Bounds on the charge gap of pteridine in the Pariser–Parr–Pople model

The molecule is C₆H₄N₄, with the SMILES c1cnc2ncncc2n1. Its 10 heavy atoms, numbered in that order, have one π orbital each, and the 11 bonds are 1–2–…–10, 1–10 and 4–9. The Hamiltonian is H = −t Σ hᵢⱼ + Σ εᵢnᵢ + U Σ nᵢ↑nᵢ↓ + Σ Vᵢⱼ(nᵢ − 1)(nⱼ − 1), where hᵢⱼ = Σσ (c†ᵢσ cⱼσ + h.c.) hops along a bond. Here t = 2.4 eV and U = 11.26 eV. The site energy εᵢ is −2 eV on nitrogens 3, 5, 7 and 10, and 0 elsewhere. The geometry is idealized as flat, with bonds of 1.4 Å and regular rings. The last sum has each pair of atoms once. At r Å apart, Vᵢⱼ is Ohno's form U/√(1 + (Ur/14.4)²) rounded to 0.01 eV, which at the shortest distances gives 7.59 eV at 1.40 Å, 5.25 eV at 2.425 Å and 4.68 eV at 2.80 Å.

E(N) is the lowest energy of this finite lattice model with N π electrons and any spin. We bound Δ = E(11) + E(9) − 2E(10), the model's ionization energy less its electron affinity.

Bounds are rounded outwards (lower ones down, upper ones up). Differences and percentages come from the printed numbers.

The Hückel levels are −6.3040, −4.8547, −4.3128, −3.0676, −2.4686, 0.4018, 2.0123, 2.2998, 3.3062 and 4.9876 eV, so 10 free electrons close a shell below a gap of 2.8704 eV. Atom by atom, the frontier orbitals are (0.47, 0.26, −0.20, −0.30, 0.31, 0.36, 0.06, −0.35, −0.43, 0.22) at −2.4686 eV and (0.32, 0.40, −0.39, −0.02, 0.25, −0.24, −0.21, 0.45, 0.14, −0.45) at 0.4018 eV. The interaction alone is least for occupations such as 1111111110, 1111111111 and 2111111111, with 9, 10 and 11 electrons.

energy | N = 9 | N = 10 | N = 11 | second difference
free electrons | −39.5468 | −42.0154 | −41.6136 | 2.8704
least interaction energy | 0 | 0 | 11.26 | 11.26
best determinant found (upper bounds) | −31.921 | −31.602 | −23.091 | 8.192
Lanczos vector (upper bounds) | −33.036 | −32.838 | −24.109 | 8.531

The Lanczos vectors have spins 1/2, 0 and 1/2. To prove Δ > 0, lower bounds on E(9) and E(11) must add up to more than 2×(−32.838) = −65.676 eV. For each N we minimize ⟨H⟩ over moments for which ⟨A†B⟩ is a positive semidefinite matrix and ⟨A†(Σnᵢ − N)⟩ = 0, and verify the dual solution in interval arithmetic. For N = 9 and 11 every multiplet has a member with total Sᶻ = ½, so that is fixed too. Rung 0 draws A and B from 1, cᵢσ, nᵢ, nᵢ↑nᵢ↓, cᵢ↑cᵢ↓ and the spins Sᵢ, and each later rung adds a family, all together with adjoints, spin-rotated images and i ↔ j.

rung | added | most moments | seconds | E(9) ≥ | E(10) ≥ | E(11) ≥ | Δ ≥ | Δ ≤
0 | – | 615 | 0.9 | −40.541 | −40.840 | −31.165 | −6.030 | 24.535
1 | nᵢ↓cᵢ↑ on the 10 atoms | 885 | 1.6 | −37.838 | −37.376 | −28.792 | −0.954 | 17.607
2 | c†ᵢσ cⱼσ′ and cᵢσ cⱼσ′ on the 11 bonds | 2615 | 25 | −34.895 | −34.324 | −25.707 | 5.074 | 11.503
3 | Sᶻᵢcⱼ↑ + S⁻ᵢcⱼ↓ on the 11 bonds | 3647 | 46 | −34.597 | −34.020 | −25.455 | 5.624 | 10.895

Rung 2 is the first to prove Δ > 0. By the last, 10 electrons are favoured over both 9 and 11 for every chemical potential between −32.838 + 34.597 = 1.759 and −25.455 + 32.838 = 7.383 eV. From rung 2 on, the interaction provably widens the free gap of 2.8704 eV. The last brackets on the three energies are 1.561, 1.182 and 1.346 eV wide, which makes that on Δ 5.271 eV wide, or 62% of the trial states' |Δ|.

Rung 2 gives these bounds when it is told less about the sector.

rung 2 with | E(9) ≥ | E(10) ≥ | E(11) ≥ | Δ ≥ | Δ ≤
no condition on Sᶻ | −35.331 | −34.324 | −26.128 | 4.217 | 11.503
only ⟨Σnᵢ⟩ = N | −35.332 | −34.324 | −26.128 | 4.216 | 11.503

These are some of the last rung's uncertified moments, with the trial states' in brackets.

moment | N = 9 | N = 10 | N = 11
⟨n₁⟩ | 0.767 (0.712) | 0.908 (0.906) | 1.010 (1.002)
⟨n₂⟩ | 0.781 (0.819) | 0.873 (0.869) | 1.006 (0.997)
⟨n₃⟩ | 1.063 (1.084) | 1.176 (1.178) | 1.332 (1.374)
⟨n₄⟩ | 0.821 (0.814) | 0.834 (0.827) | 0.823 (0.778)
⟨n₅⟩ | 1.082 (1.110) | 1.241 (1.258) | 1.356 (1.391)
⟨n₆⟩ | 0.659 (0.582) | 0.777 (0.760) | 0.868 (0.824)
⟨n₇⟩ | 1.130 (1.220) | 1.234 (1.250) | 1.336 (1.360)
Σ⟨nᵢ↑nᵢ↓⟩ | 1.572 (1.720) | 2.151 (2.167) | 2.671 (2.779)